The Ising ferromagnet in a field on a two-dimensional net with coordination 4, 5, 6 and 7, from its Lee–Yang zeros

The infinite net has sites A, B, C and D in each cell (r₁,r₂). The bonds are A–A(0,1), A–B, A–C, A–C(0,−1), A–D, A–D(0,−1), B–B(0,1), B–C(−1,0), B–D, B–D(0,−1), C–C(0,1) and their translates, where a bare letter means cell 0. Relative to all spins up, each bond of unlike spins has weight u = e^(−2βJ) = 2/3, and each down spin z = e^(−2βh) = 1/3. Bound p = lim (ln Z)/N per site.

Bounds, including that on the zeros' angle, are rounded outwards (lower ones down, upper ones up). Gaps come from the printed numbers.

By Lee and Yang all zeros lie at z = e^(iθ), so p is the mean of g(x) = ½ ln(4/9 + (1/3)x) over x = 2 − 2cos θ in [0, 4], and g's derivatives alternate in sign. The cluster expansion p = Σ bₖzᵏ gives cₖ = ⟨cos kθ⟩ = −k bₖ, and then ⟨x⟩ = 2 − 2c₁, ⟨x²⟩ = 6 − 8c₁ + 2c₂, and so on.

A cell has one site of coordination 4, one site of coordination 5, one site of coordination 6 and one site of coordination 7, eleven bonds, six triangles and ten four-rings. Expanding the density of down spins on Weitz's tree of self-avoiding walks gives, per cell of four sites:
4b₁ = u⁴ + u⁵ + u⁶ + u⁷, so c₁ = −260/2187
4b₂ = (5/2)u⁸ + 3u⁹ − (1/2)u¹⁰ − 2u¹¹ − (5/2)u¹² − u¹³ − (3/2)u¹⁴, so c₂ ≈ −0.05712
4b₃ = 2u¹⁰ + 7u¹¹ + (16/3)u¹² − 5u¹³ − 11u¹⁴ − (35/3)u¹⁵ − 8u¹⁶ + 2u¹⁷ + (28/3)u¹⁸ + 5u¹⁹ + 3u²⁰ + (10/3)u²¹, so c₃ ≈ −0.05002
4b₄ = u¹¹ + 2u¹² + 8u¹³ + 20u¹⁴ + 9u¹⁵ − (139/4)u¹⁶ − 59u¹⁷ − (97/2)u¹⁸ − 5u¹⁹ + (231/4)u²⁰ + 62u²¹ + 48u²² + 25u²³ − (85/4)u²⁴ − 31u²⁵ − (31/2)u²⁶ − 10u²⁷ − (35/4)u²⁸, so c₄ ≈ −0.04455
4b₅ = 2u¹³ + 11u¹⁴ + 12u¹⁵ + 20u¹⁶ + 45u¹⁷ − 17u¹⁸ − 176u¹⁹ − (1329/5)u²⁰ − 137u²¹ + 185u²² + 417u²³ + 409u²⁴ + (1151/5)u²⁵ − 142u²⁶ − 394u²⁷ − 312u²⁸ − 178u²⁹ − (199/5)u³⁰ + 100u³¹ + 117u³² + 54u³³ + 35u³⁴ + (126/5)u³⁵, so c₅ ≈ −0.04162
The next cₖ are about −0.0396, −0.0374, −0.0342.

For k = 0, 1, …, the moments mₖ = ⟨xᵏ⟩ begin 1, 4894/2187, then about 6.83683, 22.9811, 80.8274, 291.916. The means of (4 − x)xᵏ begin 3854/2187, then about 2.11425, 4.36622, 11.0970, 31.3935. These means, and the rules and series below, use the unrounded cₖ.

A Gauss, Radau or Lobatto rule replaces the spectrum by a few weighted nodes with the same moments up to order K, fixing none, one or both ends of x's range as nodes. The others are the roots of a polynomial that is orthogonal under the weight which vanishes at those ends. The rule integrates a Hermite interpolant of g, whose remainder has one sign, so rules with a node at 0 give lower bounds and the others upper bounds.
K = 1: Lobatto gives 0.4406 g(0) + 0.5594 g(4) ≈ −0.179 + 0.161, so p ≥ −0.018.
   Gauss gives g(2.238), so p ≤ 0.088.
K = 2: Radau gives 0.2676 g(0) + 0.7324 g(3.055) ≈ −0.1085 + 0.1393, so p ≥ 0.030.
   Radau gives 0.6293 g(1.200) + 0.3707 g(4) ≈ −0.053 + 0.107, so p ≤ 0.054.
K = 3: Lobatto gives 0.1846 g(0) + 0.52912 g(2.0651) + 0.28626 g(4) ≈ −0.07485 + 0.03299 + 0.08235, so p ≥ 0.0404.
   Gauss, from the roots of x² − 4.1995x + 2.5607, gives 0.44924 g(0.74025) + 0.5508 g(3.459) ≈ −0.08296 + 0.12900, so p ≤ 0.0461.
K = 4: Radau, from the roots of x² − 5.07140x + 5.22449, gives 0.1364 g(0) + 0.409943 g(1.43785) + 0.45364 g(3.6336) ≈ −0.05531 − 0.01626 + 0.11436, so p ≥ 0.0427.
   Radau, from the roots of x² − 3.202x + 1.364, gives 0.34457 g(0.5059) + 0.42816 g(2.696) + 0.22727 g(4) ≈ −0.0843 + 0.0632 + 0.0654, so p ≤ 0.0443.

Gaps are relative to the last row's midpoint, p ≈ 0.0436.
K | p ≥ | p ≤ | gap/p
5 | 0.04337 | 0.04378 | 0.94%
6 | 0.04353 | 0.04366 | 0.30%
7 | 0.043584 | 0.043618 | 0.078%
8 | 0.0435978 | 0.0436075 | 0.022%
These rules and 8 exact moments took 3 s. Up to K = 1 the lower rules don't beat the trivial p ≥ 0. The cluster expansion begins with about 0.03963 + 0.003173 + 0.0006175 + 0.0001375 ≈ 0.04356. Over a range of z, until the bounds grow wide, K = 8 gives:
z | p ≥ | p ≤
1/10 | 0.012191 | 0.012192
1/4 | 0.031819 | 0.031821
1/3 | 0.043597 | 0.043608
1/2 | 0.06959 | 0.06994
3/4 | 0.113 | 0.125

The magnetization is M = ⟨(8/9)/(4/9 + (1/3)x)⟩. That function's derivatives have the opposite signs, so the K = 8 rules swap sides and give 0.90267 ≤ M ≤ 0.90285. The lowest node of the upper rule for p, x = 0.1931, proves that zeros come within 0.444 radians of z = 1.